A self-gravitating Bose mixture of 4 + 8 particles with masses 1 and 3

In the 3D continuum (ħ = 1), 4 bosons A of mass 1 and 8 bosons B of mass 3 attract through −g/r, with g = 1 for AA, 9 for BB and 3 for AB. Bound the lowest energy E at zero total momentum.

Final and intermediate bounds are rounded outwards (lower ones down, upper ones up). Gaps come from the printed bounds.

1. Sharing the kinetic energy. Give like pairs k = (pᵢ − pⱼ)/2, and unlike ones, with i in A, k = xpᵢ − ypⱼ, where x + y = 1. Each k is conjugate to its pair's separation, so if the kinetic energy is Σ ak², H is a sum of hydrogen atoms, each at least −g²/(4a). Let S and S′ be each species' sum of p², and ±Q its total momentum. Then Σ k² is (4S − Q²)/4 over AA, (8S′ − Q²)/4 over BB, and 8x²S + 4y²S′ + 2xyQ² over AB. Matching the kinetic energy fixes the three a. The best x below comes from a scan.
x = 1/2: (13/54)(4S − Q²)/4 + (1/54)(8S′ − Q²)/4 + (7/54)(2S + S′ + Q²/2) = S/2 + S′/6,
so E ≥ −(6·1²/(13/54) + 28·9²/(1/54) + 32·3²/(7/54))/4 ≥ −31180.
x = 3/4: (1/14)(4S − Q²)/4 + (1/14)(8S′ − Q²)/4 + (2/21)(9S/2 + S′/4 + 3Q²/8) = S/2 + S′/6,
so E ≥ −(6·1²/(1/14) + 28·9²/(1/14) + 32·3²/(2/21))/4 ≥ −8720.
x = 5/6: (13/726)(4S − Q²)/4 + (19/242)(8S′ − Q²)/4 + (21/242)(50S/9 + S′/9 + 5Q²/18) = S/2 + S′/6,
so E ≥ −(6·1²/(13/726) + 28·9²/(19/242) + 32·3²/(21/242))/4 ≥ −8140.

2. Local energy. For ψ > 0, E is at least the least Hψ/ψ (Barta). Take a product of e^(−cr) over pairs, with c = μg and μ the reduced mass. Every 1/r cancels, each pair leaves −c²/(2μ), and each angle leaves −w cos θ, with w the product of the corner's two c over its mass. Maximize each triangle's three angles together. With unit vectors eᵢ along the opposite sides, taken round the triangle, Σ wᵢ cos θᵢ = w₁w₂w₃(Σ 1/wᵢ² − |Σ eᵢ/wᵢ|²)/2. Drop the square, unless one 1/w outweighs the other two: then the maximum is on a line, the two larger w less the smallest. Here c = 1/2 for AA, 27/2 for BB and 9/4 for AB, and the pairs leave −6·(1/4) − 28·(243/4) − 32·(27/8) = −3621/2.
Four triangles AAA: w = 1/4, 1/4, 1/4 give at most 3·(1/4)/2 = 0.375
48 triangles AAB: w = 9/8, 9/8, 27/16 give at most ((27/16)·(9/8)/(9/8) + (27/16)·(9/8)/(9/8) + (9/8)·(9/8)/(27/16))/2 ≤ 2.063
112 triangles ABB: w = 81/16, 81/8, 81/8 give at most 81/8 + 81/8 − 81/16 ≤ 15.19
56 triangles BBB: w = 243/4, 243/4, 243/4 give at most 3·(243/4)/2 ≤ 91.13
So E ≥ −3621/2 − 4·0.375 − 48·2.063 − 112·15.19 − 56·91.13 ≥ −8720.

3. Product states. Any state bounds E from above, by −V²/(4T) after the best dilation, where V is its attraction and T its kinetic energy less the centre of mass's. N particles of mass m add N(1/m − 1/28)⟨p²⟩/2 to T. Clouds from e^(−ar) and e^(−br) have ⟨1/r₁₂⟩ = ab(a² + 3ab + b²)/(a + b)³, which is 5a/8 at a = b. For e^(−ar²/2) and e^(−br²/2) it's 2√(ab/(π(a + b))). T is 27/14 of an A's ⟨p²⟩ plus 25/21 of a B's.
With A in e^(−3r) and B in e^(−10r), T = (27/14)·9 + (25/21)·100 = 5729/42 and V = 6·5·3/8 + 252·5·10/8 + 96·3·10·(3² + 3·3·10 + 10²)/13³ ≥ 1847.1. So E ≤ −1847.1²/(4·(5729/42)) ≤ −6250.
With A in e^(−r²/2) and B in e^(−11r²/2), T = 1.5·(27/14 + (25/21)·11) = 631/28 and V = (2/√π)(6·√(1/2) + 252·√(11/2) + 96·√(11/12)) ≥ 775.36. So E ≤ −775.36²/(4·(631/28)) ≤ −6660.

Result: −8140 ≤ E ≤ −6660. Relative to the trial state's total binding, 6660, the gaps are 368% (shared kinetic energy at x = 1/2), 30.9% (shared kinetic energy at x = 3/4), 22.2% (shared kinetic energy at x = 5/6) and 30.9% (local energy).

Second case. 4 bosons A of mass 1 and 8 bosons B of mass 3 attract through −g/r, with g = 1 for AA, 1 for BB and 1 for AB.

1. Sharing the kinetic energy.
x = 1/2: (13/54)(4S − Q²)/4 + (1/54)(8S′ − Q²)/4 + (7/54)(2S + S′ + Q²/2) = S/2 + S′/6,
so E ≥ −(6·1²/(13/54) + 28·1²/(1/54) + 32·1²/(7/54))/4 = −40581/91 ≥ −446.0.
x = 3/4: (1/14)(4S − Q²)/4 + (1/14)(8S′ − Q²)/4 + (2/21)(9S/2 + S′/4 + 3Q²/8) = S/2 + S′/6,
so E ≥ −(6·1²/(1/14) + 28·1²/(1/14) + 32·1²/(2/21))/4 = −203.
x = 0.7: (181/1734)(4S − Q²)/4 + (113/1734)(8S′ − Q²)/4 + (175/1734)(3.92S + 0.36S′ + 0.42Q²) = S/2 + S′/6,
so E ≥ −(6·1²/(181/1734) + 28·1²/(113/1734) + 32·1²/(175/1734))/4 ≥ −201.1.

2. Local energy. Here c = 1/2 for AA, 3/2 for BB and 3/4 for AB, and the pairs leave −6·(1/4) − 28·(3/4) − 32·(3/8) = −69/2.
Four triangles AAA: w = 1/4, 1/4, 1/4 give at most 3·(1/4)/2 = 0.375
48 triangles AAB: w = 3/8, 3/8, 3/16 give at most 3/8 + 3/8 − 3/16 = 0.5625
112 triangles ABB: w = 9/16, 3/8, 3/8 give at most ((9/16)·(3/8)/(3/8) + (9/16)·(3/8)/(3/8) + (3/8)·(3/8)/(9/16))/2 = 0.6875
56 triangles BBB: w = 3/4, 3/4, 3/4 give at most 3·(3/4)/2 = 1.125
So E ≥ −69/2 − 4·0.375 − 48·0.5625 − 112·0.6875 − 56·1.125 = −203.

3. Product states. T is 27/14 of an A's ⟨p²⟩ plus 25/21 of a B's.
With A in e^(−4r) and B in e^(−7r), T = (27/14)·16 + (25/21)·49 = 1873/21 and V = 6·5·4/8 + 28·5·7/8 + 32·4·7·(4² + 3·4·7 + 7²)/11³ ≥ 237.80. So E ≤ −237.80²/(4·(1873/21)) ≤ −158.5.
With A in e^(−3r²/2) and B in e^(−4r²), T = 1.5·((27/14)·3 + (25/21)·8) = 643/28 and V = (2/√π)(6·√(3/2) + 28·√4 + 32·√(24/11)) ≥ 124.81. So E ≤ −124.81²/(4·(643/28)) ≤ −169.5.

Result: −201.1 ≤ E ≤ −169.5. Relative to the trial state's total binding, 169.5, the gaps are 163% (shared kinetic energy at x = 1/2), 19.8% (shared kinetic energy at x = 3/4), 18.6% (shared kinetic energy at x = 0.7) and 19.8% (local energy). Alone, each species' energy is at least −N²(N − 1)mg²/16 (Hall–Post), or −3 − 84 in all, so mixing gains at least 82.5.

Third case. 4 bosons A of mass 1 and 8 bosons B of mass 3 attract through −g/r, with g = 1 for AA, 1 for BB and 2 for AB.

1. Sharing the kinetic energy.
x = 1/2: (13/54)(4S − Q²)/4 + (1/54)(8S′ − Q²)/4 + (7/54)(2S + S′ + Q²/2) = S/2 + S′/6,
so E ≥ −(6·1²/(13/54) + 28·1²/(1/54) + 32·2²/(7/54))/4 = −57429/91 ≥ −631.1.
x = 3/4: (1/14)(4S − Q²)/4 + (1/14)(8S′ − Q²)/4 + (2/21)(9S/2 + S′/4 + 3Q²/8) = S/2 + S′/6,
so E ≥ −(6·1²/(1/14) + 28·1²/(1/14) + 32·2²/(2/21))/4 = −455.
x = 2/3: (19/150)(4S − Q²)/4 + 0.06(8S′ − Q²)/4 + 0.105(32S/9 + 4S′/9 + 4Q²/9) = S/2 + S′/6,
so E ≥ −(6·1²/(19/150) + 28·1²/0.06 + 32·2²/0.105)/4 = −57625/133 ≥ −433.3.

2. Local energy. Here c = 1/2 for AA, 3/2 for BB and 3/2 for AB, and the pairs leave −6·(1/4) − 28·(3/4) − 32·(3/2) = −141/2.
Four triangles AAA: w = 1/4, 1/4, 1/4 give at most 3·(1/4)/2 = 0.375
48 triangles AAB: w = 3/4, 3/4, 3/4 give at most 3·(3/4)/2 = 1.125
112 triangles ABB: w = 9/4, 3/4, 3/4 give at most ((9/4)·(3/4)/(3/4) + (9/4)·(3/4)/(3/4) + (3/4)·(3/4)/(9/4))/2 = 2.375
56 triangles BBB: w = 3/4, 3/4, 3/4 give at most 3·(3/4)/2 = 1.125
So E ≥ −141/2 − 4·0.375 − 48·1.125 − 112·2.375 − 56·1.125 = −455.

3. Product states. T is 27/14 of an A's ⟨p²⟩ plus 25/21 of a B's.
With A in e^(−7r) and B in e^(−10r), T = (27/14)·49 + (25/21)·100 = 8969/42 and V = 6·5·7/8 + 28·5·10/8 + 64·7·10·(7² + 3·7·10 + 10²)/17³ ≥ 528.61. So E ≤ −528.61²/(4·(8969/42)) ≤ −327.1.
With A in e^(−r²/2) and B in e^(−r²), T = 1.5·(27/14 + (25/21)·2) = 181/28 and V = (2/√π)(6·√(1/2) + 28·√1 + 64·√(2/3)) ≥ 95.346. So E ≤ −95.346²/(4·(181/28)) ≤ −351.5.

Result: −433.3 ≤ E ≤ −351.5. Relative to the trial state's total binding, 351.5, the gaps are 79.5% (shared kinetic energy at x = 1/2), 29.4% (shared kinetic energy at x = 3/4), 23.3% (shared kinetic energy at x = 2/3) and 29.4% (local energy). Alone, each species' energy is at least −N²(N − 1)mg²/16 (Hall–Post), or −3 − 84 in all, so mixing gains at least 264.5.